Moment hierarchy for the spin-1 Heisenberg model on a modulated square lattice, J = (1, 0.3, 0.8)

Spins 1 sit on an infinite square lattice with a periodic pattern of couplings. Its 2D cell has three sites (A1, A2, B), and A2(0,1) is A2 shifted by (0,1) cells. Each cell's six bonds form three symmetry classes:
class 1, J₁ = 1: A1–B, A2–B (making three-site paths)
class 2, J₂ = 0.3: A1–A2(0,1), A1–A2(−1,1) (making chains)
class 3, J₃ = 0.8: A1–B(−1,0), A2–B(−1,0) (making three-site paths)
H = Σ J Sᵢ·Sⱼ counts each bond once, with ħ = 1. Bound the ground-state energy per site, e.

Bounds and proved ranges are rounded outwards (lower ends down, upper ends up), and a tiny safety margin can shift even round values. Gaps and percentages come from the printed numbers.

Let c₁, c₂, c₃ be the means of ⟨S·S⟩ over each class. Then e = (2/3)c₁ + 0.2 c₂ + (8/15)c₃. Squares give a first bound. Their four-spin terms cancel by S×S = iS, and an unbonded pair is given its extreme S·S.
Let S be A1's spin, and L₁ the spin of B, L₂ the sum over A2(0,1), A2(−1,1) and L₃ the spin of B(−1,0). For U = −4.5 S − L₁ − 0.9 L₂ − 0.8 L₃ + iS×(L₁ + 0.9 L₂ + 0.8 L₃) and V = 4.5 + S·(L₁ + 0.9 L₂ + 0.8 L₃),
  0 ≤ U†·U + V² = 60.75 + 24S·L₁ + 21.87 S·L₂ + 19.68 S·L₃ + 3L₁² + 5.4 L₁·L₂ + 4.8 L₁·L₃ + 2.43 L₂² + 4.32 L₂·L₃ + 1.92 L₃².
On average S·L₁ = c₁, S·L₂ = 2c₂, S·L₃ = c₃, L₁² = 2, L₁·L₂ ≤ 2, L₁·L₃ ≤ 1, L₂² ≤ 6, L₂·L₃ ≤ 2 and L₃² = 2, so 24c₁ + 43.74 c₂ + 19.68 c₃ ≥ −109.41.
Let S be B's spin, and L₁ the sum over A1, A2 and L₃ the sum over A1(1,0), A2(1,0). For U = −4.5 S − L₁ − 0.8 L₃ + iS×(L₁ + 0.8 L₃) and V = 4.5 + S·(L₁ + 0.8 L₃),
  0 ≤ U†·U + V² = 60.75 + 24S·L₁ + 19.68 S·L₃ + 3L₁² + 4.8 L₁·L₃ + 1.92 L₃².
On average S·L₁ = 2c₁, S·L₃ = 2c₃, L₁² ≤ 6, L₁·L₃ ≤ 4 and L₃² ≤ 6, so 48c₁ + 39.36 c₃ ≥ −109.47.
Multiplying by 0.004572 and 0.01126 and adding gives e ≥ −1.73286 + R, with the remainder R = 0.01646 c₁ + 0.00003 c₂ + 0.00017 c₃ (rounded away from zero). Since c₁ ≥ −2, c₂ ≥ −2 and c₃ ≥ −2, R ≥ −0.03332. So e ≥ −1.7662.

Any state bounds e from above. These repeat a unit along the given cell vectors, perhaps with commuting or disjoint gates on top, so that interval arithmetic can evaluate them on the infinite lattice.
optimized unit | repeated by | e ≤
six unentangled spins | (1,0) (1,−2) | −1.4 + 10⁻⁶
six spins with 12 commuting gates exp(−iθSᶻSᶻ), one a bond, in local axes | (1,0) (1,−2) | −1.6092
two 9-site clusters | (3,0) (1,−2) | −1.5988
two 9-site clusters joined by three 3-site and one 2-site gate | (3,0) (1,−2) | −1.6351

The matrix ⟨P†Q⟩ over any list of operators is positive semidefinite in every state. A ground state averaged over symmetries keeps its energy, so entries can be equated under translations and 2 point operations, and many vanish or coincide by spin symmetries and time reversal. Optimizing over the remaining entries, or moments, is a semidefinite program, whose dual certificate is verified in interval arithmetic. Lists are centred on A1 and B, with 1 included, and reach is the sum of an operator's sites' distances from the centre, in bonds. For example, with A1, B, A2(0,1) as sites 0 to 2, the matrix's real part, summed over components, includes
P \ Q | S₀ | S₁ | S₂ | iS₀×S₁ | iS₀×S₂
S₀ | 2 | c₁ | c₂ | −c₁ | −c₂
S₁ | c₁ | 2 | ⟨S₁·S₂⟩ | c₁ | 0
S₂ | c₂ | ⟨S₁·S₂⟩ | 2 | 0 | c₂
iS₀×S₁ | −c₁ | c₁ | 0 | 4 − c₁ − ⟨(S₀·S₁)²⟩ | 2⟨S₁·S₂⟩ − Re⟨(S₀·S₁)(S₀·S₂)⟩
iS₀×S₂ | −c₂ | 0 | c₂ | 2⟨S₁·S₂⟩ − Re⟨(S₀·S₁)(S₀·S₂)⟩ | 4 − c₂ − ⟨(S₀·S₂)²⟩

rung | operators added (how many at each centre) | moments | e ≥ | relative gap to −1.6351 | uncertified c₁, c₂, c₃ | seconds
1 | Sᵢ to reach 1 (5+5) | 10 | −2.8001 | 71% | −2.000, −2.000, −2.000 | <0.1
2 | Sᵢ to reach 3 (25+25) | 66 | −2.8001 | 71% | −2.000, −2.000, −2.000 | <0.1
3 | Sᵢ·Sⱼ on bonds to reach 5 (36+36) | 249 | −2.8001 | 71% | −2.000, −2.000, −2.000 | <0.1
4 | Sᵢ×Sⱼ on bonds to reach 3 (16+16) | 367 | −1.7312 | 5.9% | −1.308, −1.060, −1.214 | 0.2
5 | rank-2 SᵢSⱼ on bonds to reach 3 (16+16) | 367 | −1.7310 | 5.9% | −1.308, −1.062, −1.212 | 0.1
6 | products of spins two steps apart to reach 2 (42+42) | 1055 | −1.6952 | 3.7% | −1.274, −1.097, −1.175 | 0.8
7 | three-spin products to reach 2 (24+24) | 1219 | −1.6938 | 3.6% | −1.273, −1.095, −1.174 | 1
8 | Sᵢ to reach 5 (61+61); Sᵢ×Sⱼ on bonds to reach 5 (36+36); rank-2 SᵢSⱼ on bonds to reach 5 (36+36); products of spins two steps apart to reach 4 (138+138) | 4469 | −1.6794 | 2.7% | −1.267, −1.066, −1.166 | 26
Rank 2 is the symmetric traceless part of the tensor product, and pairs two steps apart get all three products. Three-spin products live on connected triples, as Sᵢ(Sⱼ·Sₖ) and Sᵢ·(Sⱼ×Sₖ). The levels of a four-arm star require 2c₁ + 2c₃ ≥ −5, but rungs 1, 2, 3, 4 and 5 have −8.000, −8.000, −8.000, −5.044 and −5.040. Rung 6 has −4.898.

Starting from rung 7's −1.6938, each group of operators is either dropped or extended by one shell, and the extensions' gains were used to choose rung 8:
operators | e ≥ if dropped | next reach (how many) | moments | e ≥ if extended
Sᵢ | −1.7667 | 4 (41+41) | 1699 | −1.6858
Sᵢ·Sⱼ on bonds | −1.7061 | 7 (64+64) | 1592 | −1.6937
Sᵢ×Sⱼ on bonds | −1.7509 | 5 (36+36) | 1773 | −1.6861
rank-2 SᵢSⱼ on bonds | −1.6938 | 5 (36+36) | 1773 | −1.6938
products of spins two steps apart | −1.7062 | 4 (138+138) | 2741 | −1.6870
three-spin products | −1.6952 | 3 (72+72) | 2341 | −1.6923
Dropping Sᵢ costs most, 0.0729 or 124% of that rung's gap. Of the extensions that were run, that of Sᵢ gains most, 0.008 or 14% of that rung's gap.

Rung 8 raises the −1.7662 worked out above to −1.6794, with a separate certificate that isn't printed. So −1.6794 ≤ e ≤ −1.6351, which is 0.2351 to 0.2794 below the unentangled state's −1.4. Quantum Monte Carlo on 924 sites at temperature 1/20 gives an uncertified −1.6578 ± 0.0004, 49% of the way from the lower bound to the upper. Minimizing and maximizing a mean under rung 7 and e ≤ −1.6351 bounds it too.
symmetry-averaged mean | rung 8, uncertified | best trial state | proved range
c₁ | −1.267 | −1.261 | −1.425 to −1.036
c₂ | −1.066 | −0.879 | −1.260 to −0.750
c₃ | −1.166 | −1.160 | −1.364 to −0.889
S·S on A1–A2 (2 steps) | 0.973 | not run | ≥ 0.704
S·S on A1–A1(1,0) (2 steps) | 0.923 | not run | ≥ 0.686
S·S on A1–A1(0,1) (3 steps) | −0.890 | not run | −1.356 to −0.294
S·S on A1–B(1,0) (3 steps) | −0.824 | not run | not run
S·S on A1–B(0,−1) (4 steps) | 0.783 | not run | not run

At other values of the spin S, rung 7 and a state with commuting gates, its repeating unit and angles chosen afresh for each row, give these bounds, beside the rung's uncertified means, all divided by S²:
S | e/S² ≥ | e/S² ≤ | relative gap | c₁ | c₂ | c₃ | S·S on A1–A2
1/2 | −2.0107 | −1.8495 | 8.7% | −1.58 | −1.24 | −1.32 | 0.96
3/2 | −1.5926 | −1.5363 | 3.7% | −1.18 | −1.06 | −1.12 | 0.99
2 | −1.5432 | −1.5010 | 2.8% | −1.13 | −1.04 | −1.09 | 0.99
5/2 | −1.5139 | −1.4802 | 2.3% | −1.10 | −1.03 | −1.07 | 0.99
3 | −1.4946 | −1.4665 | 1.9% | −1.09 | −1.03 | −1.06 | 0.99